Inner projections for two anyons with statistics parameter 2/3 in a trap, with inverse-quartic repulsion

Two anyons in a plane gain the phase exp(iπα), α = 2/3, on exchange, and their wavefunction vanishes at contact. They have H = ½(p₁² + p₂² + r₁² + r₂²) + V in oscillator units, with V = 30/r⁴ at distance r. E is the lowest level with relative angular momentum α and an unexcited centre of mass.

Bounds are rounded outwards (lower ones down, upper ones up). Gaps come from the printed numbers.

Write the state as f(r) times the free r^(2/3) exp(−r²/4). On f, H = 8/3 + K + V, and means ⟨…⟩ have the weight r^(7/3) exp(−r²/2). Here Krᵏ = k rᵏ − k(k + 4/3) rᵏ⁻², so Kr = −(7/3)/r + r and Kr² = −20/3 + 2r². Its levels are 0, 2, 4, … ⟨Krᵏ⟩ = 0 and ⟨r⟩ = μ = √2 Γ(13/6)/Γ(5/3) ≈ 1.695560 give ⟨r⁻¹⟩ = (3/7)μ, ⟨r²⟩ = 10/3, ⟨r³⟩ = (13/3)μ, ⟨r⁴⟩ = 160/9, ⟨r⁵⟩ = (247/9)μ, ⟨r⁶⟩ = 3520/27, ⟨r⁷⟩ = (6175/27)μ and ⟨r⁸⟩ = 98560/81.

Schwarz's inequality gives V ≥ |g⟩⟨g|/⟨g²/V⟩ for any g. Choosing g = (K − ε)f makes this weaker repulsion solvable: it lifts as many of K's levels above ε as the quadratic form G = ⟨fg⟩ + ⟨g²/V⟩ has negative directions. Try f = 1, with Kf = 0 and 1/V = r⁴/30:
⟨r⁴f²⟩ = ⟨r⁴⟩ = 160/9.
So G = (16/27)ε² − ε, negative from 0 to 1.688. Hence E − 8/3 ≥ 1.687.

At ε = 1.946, one level must be lifted:
f = 1 − 3.59r + 2.82r²
g ≈ 8.37667/r − 20.746 + 3.39614r + 0.15228r² (used unrounded)
⟨fg⟩ ≈ −33.798354
⟨g²/V⟩ ≈ 33.798242.
G ≈ −0.000112 < 0, so E − 8/3 ≥ 1.946. Bazley's projection on 1, 2, 4, 8 and 16 of K's eigenfunctions gives 1.687, 1.899, 1.922, 1.9497 and 1.954036.

Building f from the first n of 1, r, r², …, with Rayleigh–Ritz in r, r², r³, …, encloses E − 8/3. Gaps are relative to V's shift of this level, about 1.95.
n | lower | upper | gap | time
2 | 1.71 | 2.13 | 22% | 10 ms
3 | 1.946 | 1.984 | 1.9% | 10 ms
4 | 1.9492 | 1.9574 | 0.42% | 10 ms
6 | 1.9523 | 1.9558 | 0.18% | 20 ms
8 | 1.95399 | 1.95422 | 0.012% | 30 ms
12 | 1.954086 | 1.954116 | 0.0015% | 50 ms
16 | 1.9540983 | 1.9541022 | 0.00020% | 0.10 s
24 | 1.954100366 | 1.954100434 | 3.5×10⁻⁶% | 0.24 s
So 4.620767032 ≤ E ≤ 4.620767101.